Band minimum with anisotropic spin–orbit coupling, in a rectangular lattice with plane group p2mg

A spin-½ particle in the infinite plane has H = p² + 1.5 p₁σy − 0.75 p₂σx + V, where p₁ and p₂ are the components of −i∇ along ∇x and across it (on the side of ∇y), and

V = −0.6 C₁ + 0.6 C₂
C₁ = sin x sin y
C₂ = sin x sin 2y

The coordinates are the phases bᵢ·r of the cell's reciprocal basis, so ∇² = ∂x² + 0.75∂y², with energies in units of ħ²b₁²/2m. Reciprocal vectors G = (h, j) have integer entries, and |G|² = h² + 0.75j². Bound its least energy E₁ over all Bloch vectors.

Bounds are rounded outwards (lower ones down, upper ones up), and squared distances are rounded up. Percentages come from the printed numbers.

Term by term V ≥ −(0.6×1 + 0.6×1) = −1.2, and subdividing the cell proves V ≥ v = −1.06. First bound E₀, the least energy of p² + V, whose eigenfunction is positive and so fully symmetric.

function | t = p² | mean square
f₁ = 1 | 0 | 1
f₂ = cos y | 0.75 | 1/2
f₃ = sin x sin y | 1.75 | 1/4
f₄ = cos 2y | 3 | 1/2
f₅ = cos 2x | 4 | 1/2
f₆ = sin x sin 2y | 4 | 1/4
f₇ = cos 2x cos y | 4.75 | 1/4
f₈ = cos 3y | 6.75 | 1/2
f₉ = cos 2x cos 2y | 7 | 1/4
f₁₀ = cos 2x cos 3y | 10.75 | 1/4

C₁f₁ = f₃
C₂f₁ = f₆
Vf₁ = −0.6 f₃ + 0.6 f₆
C₁f₃ = (1/4) f₁ − (1/4) f₄ − (1/4) f₅ + (1/4) f₉
C₂f₃ = (1/4) f₂ − (1/4) f₇ − (1/4) f₈ + (1/4) f₁₀
Vf₃ = −0.15 f₁ + 0.15 f₂ + 0.15 f₄ + 0.15 f₅ − 0.15 f₇ − 0.15 f₈ − 0.15 f₉ + 0.15 f₁₀

Orthogonal to f₁ and f₃, p² + V ≥ t + v ≥ 0.75 − 1.06 = −0.31. So E = −0.336 is a lower bound if the Schur complement of p² + V − E on f₁ and f₃ is nonnegative. Each other function lowers that by at most the product of its couplings over t + v − E, which leaves [[a, b], [b, c]], with
a = 0.336 − 0.09/3.276 ≥ 0.3085
c = 0.5215 − 0.01125/0.026 − 0.01125/2.276 − 0.01125/3.276 − 0.005625/4.026 − 0.01125/6.026 − 0.005625/6.276 − 0.005625/10.026 ≥ 0.0757
b = −0.15
As a > 0 and ac ≥ b², E₀ ≥ −0.336. From above, f₁ + u f₃ has energy (−0.3 u + 0.4375 u²)/(1 + 0.25 u²), and u = 0.33 gives E₀ ≤ −0.049. More functions give −0.0768 ≤ E₀ ≤ −0.0767.

Without V the least energy is min [p² − 1.5 |p|] = −0.5625, so E₁ ≥ −1.623. Multiplying the minimizing spinor plane wave by that eigenfunction gives E₁ ≤ E₀ − 0.5625 ≤ −0.639. Completing squares, H = (p₁ + 0.75σy)² + (p₂ − 0.375σx)² − 0.703125 + V. A gauge field, even a matrix one, can't bring the kinetic energy below that of the spinor's modulus, so this diamagnetic inequality gives E₁ ≥ E₀ − 0.703125 ≥ −0.780. Or give a share s of p² to the spin terms and the rest to V, and add the two parts' least energies. These rows include the best of s = 0.1, 0.2, …, 0.9:

s | spin part ≥ | lattice part ≥ | E₁ ≥
0.5 | −1.125 | −0.163 | −1.288
0.7 | −0.804 | −0.273 | −1.077
0.9 | −0.625 | −0.550 | −1.175

V's symmetries, with the spin turned to match, and time reversal leave 1/4 of the zone, a quadrilateral with corners Γ = (0, 0), Y = (0, 1/2), X = (1/2, 0) and S = (1/2, 1/2). Keep 142 spinor waves, and use H ≥ p² − 1.5 |p| − 1.06 on the rest, with |p| ≥ |G| − max |k|, in a Schur complement at energy 0.5, to get a lower matrix. Cut the domain into cells, and let μ be the lower matrix's least eigenvalue at k, which is at most the lowest band there. For any point c, μ − |k − c|² is concave in k, so its least value at the corners bounds the whole cell. With rounded entries, eight triangles give E₁ ≥ −0.654:

corners | μ there | c | squared distance to c | least difference
Γ, Y, (1/4, 1/4) | −0.598, −0.498, −0.620 | (0.15, 0.15) | 0.040, 0.115, 0.018 | −0.638
Γ, (1/4, 0), (1/8, 1/8) | −0.598, −0.651, −0.630 | (0.23, 0.01) | 0.053, 0.001, 0.021 | −0.652
(1/8, 1/8), (1/4, 0), (1/4, 1/8) | −0.630, −0.651, −0.644 | (0.24, 0.03) | 0.020, 0.001, 0.007 | −0.652
(1/8, 1/8), (1/4, 1/8), (1/4, 1/4) | −0.630, −0.644, −0.620 | (0.24, 0.12) | 0.014, 0.001, 0.013 | −0.645
(1/4, 0), (3/8, 1/8), (1/4, 1/4) | −0.651, −0.629, −0.620 | (0.25, 0.04) | 0.002, 0.022, 0.034 | −0.654
(1/4, 0), X, (3/8, 1/8) | −0.651, −0.594, −0.629 | (0.26, 0.01) | 0.001, 0.058, 0.024 | −0.653
(1/4, 1/4), Y, S | −0.620, −0.498, −0.514 | (1/4, 1/4) | 0, 0.110, 0.110 | −0.624
(1/4, 1/4), X, S | −0.620, −0.594, −0.514 | (0.35, 0.15) | 0.018, 0.040, 0.115 | −0.638

Ritz's value at (1/4, 0) gives E₁ ≤ −0.650951. The slack is the distance to the best upper bound, as a share of E₀ − E₁ ≈ 0.574. Now bisect the worst cell repeatedly, each half keeping its parent's bound if that is better. Here the corner values and distances aren't rounded.

method | E₁ ≥ | slack | time
diamagnetic | −0.780 | 22% | –
sharing, s = 0.7 | −1.077 | 74% | –
two triangles | −0.674 | 4.0% | 49 ms
eight triangles | −0.6523 | 0.24% | 0.3 s
30 triangles | −0.650987 | 0.0063% | 1.1 s

So −0.650987 ≤ E₁ ≤ −0.650951. At Γ the band is at least −0.598, so the minimum isn't there. The spin terms gain between 1.02 and 1.03 times what they do without V. At other couplings:

spin–orbit terms times | E₀ − E₁ | without V | a near-best k
0.5 | [0.143, 0.144] | 0.141 | (0.38, 0)
1 | [0.574, 0.575] | 0.563 | (0.25, 0)
1.5 | [1.279, 1.280] | 1.266 | (0.13, 0)